A Landau-level droplet of seven spin-polarized fermions at L = 31 with Coulomb repulsion: bounds from smaller clusters

Seven spin-polarized fermions in the plane are restricted to one Landau level, with orbitals of angular momentum 0, 1, 2, … and total angular momentum L = 31, which leaves 38 states. A pair of relative angular momentum m (odd) has the energy V_m = (2m − 1)!!/(2m)!!, which is 1/r in the lowest level, scaled. Bound the least interaction energy E.

Bounds are rounded outwards (lower ones down, upper ones up), the certificate's constant down, and the first term of each S(x) up. Gaps come from the printed numbers.

The energy is Σ V_m n_m, where n_m ≥ 0 is the mean number of pairs with that m, so conditions on the n_m bound it from below. The m of the 21 pairs sum to 7/2 times the part of L that isn't in the centre of mass, so Σ m n_m ≤ 7·31/2 = 108.5, a mean m ≤ 31/6. The optimum, on the convex hull of V_m, is n₅ = 19.25 and n₇ = 1.75, with V₅ = 63/256 and V₇ = 429/2048, so E ≥ 19.25·(63/256) + 1.75·(429/2048) → 5.10.

The guiding-centre structure factor at wave number √x is a mean square. Averaged over directions, that says S(x) = 3.5 exp(x/2) + Σ n_m L_m(x) ≥ 0, with Laguerre's L_m. With the first term rounded up, that optimum has S(0.7) ≈ 4.97 + 19.25·(−0.573) + 1.75·(−0.434) ≈ −6.8. Imposing it at 19 points up to x = 5 gives 5.95, at n₁ ≈ 1.74, n₃ ≈ 12.45, n₉ ≈ 2.75 and n₁₁ ≈ 4.06 (rounded afterwards). The rounded certificate is V_m ≥ 0.4843 − 0.0308 m + 0.115 L_m(0.7) + 0.0589 L_m(0.8) for m = 1, 3, …, 31, so E ≥ 21·0.4843 − 0.0308·108.5 − 0.115·4.97 − 0.0589·5.23 ≥ 5.94. The unrounded certificate, which isn't printed, proves the stronger 5.95.

Clusters give another bound. Let e_k(M) be the least energy of k particles with angular momentum M. Any k of the seven have the same energy per pair as the whole, and a mean internal M ≤ 31(k − 1)/6, so the lower convex hull of e_k over all M ≤ 31 bounds that energy. Only M near the mean are listed, but the hull also takes in the others, bounded by diagonalization or by the hull for k − 1.
k = 3, mean M ≤ 31/3: for M = 6 to 15, e₃ ≥ 1.0056, 1.0056, 0.9651, 0.8085, 0.8085, 0.7785, 0.6986, 0.6986, 0.6823, 0.6234. The hull rests on M = 9 and 12, so E ≥ (21/3)·[(5/9)·0.8085 + (4/9)·0.6986] ≥ 5.31.
k = 4, mean M ≤ 31/2: for M = 11 to 20, e₄ ≥ 2.0142, 1.9015, 1.8523, 1.6933, 1.6933, 1.6519, 1.6131, 1.4733, 1.4733, 1.4423. The hull rests on M = 14 and 18, so E ≥ (21/6)·[(5/8)·1.6933 + (3/8)·1.4733] ≥ 5.63.
k = 5, mean M ≤ 62/3: for M = 16 to 25, e₅ ≥ 3.2933, 3.1941, 3.0363, 3.0052, 2.8624, 2.8624, 2.7417, 2.7221, 2.6774, 2.5357. The hull rests on M = 20 and 25, so E ≥ (21/10)·[(13/15)·2.8624 + (2/15)·2.5357] ≥ 5.91.
k = 6, mean M ≤ 155/6: for M = 21 to 30, e₆ ≥ 4.8118, 4.8118, 4.6893, 4.576, 4.4249, 4.4093, 4.2807, 4.2807, 4.1642, 4.0251. The hull rests on M = 25 and 30, so E ≥ (21/15)·[(5/6)·4.4249 + (1/6)·4.0251] ≥ 6.10.

From above, the best single configuration, in the orbitals 0, 1, 4, 5, 6, 7, 8, has n₁, n₃, …, n₁₅ ≈ 5.45, 4.89, 3.80, 2.10, 1.64, 1.71, 1.02, 0.39 and, from all its unrounded n_m, E ≤ 6.44. Diagonalization gives 4.75, 5.14, 4.28, 2.49, 1.56, 1.25, 0.88, 0.45 and E ≤ 6.29.
bound | largest matrix | E ≥ | gap/6.29 | time
pairs | 1 | 5.10 | 19% | –
pairs and S(x) | 1 | 5.95 | 5.4% | 7 ms
k = 3 | 19 | 5.31 | 16% | 10 ms
k = 4 | 54 | 5.63 | 10% | 20 ms
k = 5 | 221 | 5.91 | 6.0% | 50 ms
k = 6 | 136 | 6.10 | 3.0% | 20 ms

For L = 28 to 33, the best of these methods, rerun at each L, put E in [6.42, 6.55], [6.30, 6.55], [6.19, 6.44], [6.10, 6.29], [6.00, 6.19], [5.91, 6.05].